Lowest level of a polyomino of 16 squares with attractive walls

· · A · · ·
B C D E F G
H I J K L ·
M N O P · ·

In the union of these 16 unit squares, a particle has the energy ∫|∇ψ|² + ∮αψ², so that ∂ψ/∂n + αψ = 0 on the boundary. Here α = −1 on every wall. Bound the lowest eigenvalue λ, in the continuum. Also bound s = ∫ψ² over the walls with α = −1, for the normalized ground state.

Bounds are rounded outwards (lower ones down, upper ones up). Gaps and the bounds on s come from the printed numbers.

A constant ψ gives λ ≤ (−1×20)/16 = −5/4. Along a straight run of squares, the energy per unit probability is at least the lowest level of an interval with the same length and end coefficients.

direction | runs | length | α at the ends | level ≥
along x | A | 1 | −1, −1 | −2.383
along x | BCDEFG | 6 | −1, −1 | −1.010
along x | HIJKL | 5 | −1, −1 | −1.026
along x | MNOP | 4 | −1, −1 | −1.067
along y | ADJO | 4 | −1, −1 | −1.067
along y | BHM, CIN, EKP | 3 | −1, −1 | −1.170
along y | FL | 2 | −1, −1 | −1.440
along y | G | 1 | −1, −1 | −2.383

No square's two runs are cheaper than A's, so slicing gives λ ≥ −3.45.

From above, try a piecewise bilinear ψ with these corner values:

 ·  ·  1  1  ·  ·  ·
 0  0  0  1  2  7 20
 0  0  0  0  1  5 20
 0  0  0  0  1  4  ·
 0  0  0  0  1  ·  ·

Summed over A to P, ∫|∇ψ|² = (4 + 0 + 0 + 4 + 12 + 136 + 1186 + 0 + 0 + 0 + 6 + 76 + 0 + 0 + 0 + 6)/6 = 715/3 and ∫ψ² = (22 + 0 + 0 + 4 + 42 + 574 + 6676 + 0 + 0 + 0 + 12 + 310 + 0 + 0 + 0 + 12)/36 = 1913/9. The integral of ψ² is 827 where α = −1. So λ ≤ −5298/1913 ≤ −2.769.

Hersch's method gives each shared edge its own number p, and adds p∫ψ² over that edge to the energy on one side and −p∫ψ² on the other, which changes nothing in total. Each square then separates into intervals with these Robin coefficients at their ends (α at walls), and λ is at least the lowest square's level. The table gives each interval's two coefficients and its ground state, with rounded constants and coordinates measured within the square, and adds up the exact levels, each rounded down.

square | x ends: ground state | y ends: ground state | level ≥
A | (−1, −1): cosh(1.54x − 0.77) | (1.49, −1): sinh(0.931y + 0.73) | −2.383 − 0.867 = −3.250
B | (−1, −0.86): cosh(1.48(1−x) − 0.66) | (0.87, −1): cosh(1.02y + 1.3) | −2.197 − 1.043 = −3.240
C | (0.86, −1.48): cosh(1.52x + 0.64) | (1.23, −1): sinh(0.966y + 1.1) | −2.310 − 0.933 = −3.243
D | (1.48, −1.01): sinh(0.945x + 0.76) | (0.94, −1.49): cosh(1.52y + 0.72) | −0.893 − 2.323 = −3.216
E | (1.01, −1.42): cosh(1.45x + 0.86) | (0.59, −1): cosh(1.07y + 0.62) | −2.098 − 1.146 = −3.244
F | (1.42, −1.49): cosh(1.49x + 1.8) | (1.03, −1): sinh(0.995y + 2.0) | −2.232 − 0.991 = −3.223
G | (1.49, −1): sinh(0.931x + 0.73) | (−1, −1): cosh(1.54y − 0.77) | −0.867 − 2.383 = −3.250
H | (−1, −0.76): cosh(1.44(1−x) − 0.59) | (0.04, −0.87): cosh(1.08y + 0.037) | −2.078 − 1.165 = −3.243
I | (0.76, −1.12): cosh(1.17x + 0.78) | (0.11, −1.23): cosh(1.37y + 0.080) | −1.362 − 1.884 = −3.246
J | (1.12, −1.42): cosh(1.44x + 1.0) | (0.27, −0.94): cosh(1.08y + 0.26) | −2.074 − 1.166 = −3.240
K | (1.42, −1.74): cosh(1.75x + 1.1) | (0.95, −0.59): sinh(0.423y + 0.48) | −3.066 − 0.180 = −3.246
L | (1.74, −1): sinh(0.900x + 0.57) | (−1, −1.03): cosh(1.56y − 0.76) | −0.811 − 2.425 = −3.236
M | (−1, −0.46): cosh(1.33(1−x) − 0.36) | (−1, −0.04): cosh(1.21(1−y) − 0.033) | −1.778 − 1.465 = −3.243
N | (0.46, −1.23): cosh(1.32x + 0.36) | (−1, −0.11): cosh(1.23(1−y) − 0.090) | −1.738 − 1.510 = −3.248
O | (1.23, −1.27): cosh(1.27x + 2.0) | (−1, −0.27): cosh(1.27(1−y) − 0.22) | −1.622 − 1.623 = −3.245
P | (1.27, −1): sinh(0.960x + 0.99) | (−1, −0.95): cosh(1.52(1−y) − 0.73) | −0.922 − 2.314 = −3.236

Hence λ ≥ −3.250, set by A and G. Subdividing tightens this. Each row below uses the optimal p on its grid for the lower bound, and Rayleigh–Ritz with piecewise biquadratic functions for the upper one. Graded parts grow as 1:3:5:… from both ends.

parts per side | numbers p | functions | lower | upper | gap/(−upper) | time
1 | 22 | 85 | −3.247 | −3.202 | 1.4% | 6 ms
2 equal | 108 | 297 | −3.227 | −3.210 | 0.53% | 10 ms
4 graded | 472 | 1105 | −3.2175 | −3.2129 | 0.14% | 30 ms
8 graded | 1968 | 4257 | −3.2147 | −3.2134 | 0.040% | 0.2 s
16 graded | 8032 | 16705 | −3.21387 | −3.21356 | 0.0096% | 0.6 s

If α = −1 is changed to β, the old ground state shows that the new level is at most −3.21356 + (β + 1)s.

β | lower | upper | hence
−1.5 | −6.0734 | −6.0728 | s ≤ 5.72
−1.1 | −3.7265 | −3.7258 | s ≤ 5.13
−0.9 | −2.7313 | −2.7307 | s ≥ 4.82
−0.5 | −1.1082 | −1.1078 | s ≥ 4.21

The best biquadratic trial state has s = 4.98, with 44.0% along the right of G, 29.0% along the top of EFG, 24.5% along the bottom of G, 1.3% along the right of L and 1.2% along the other eight.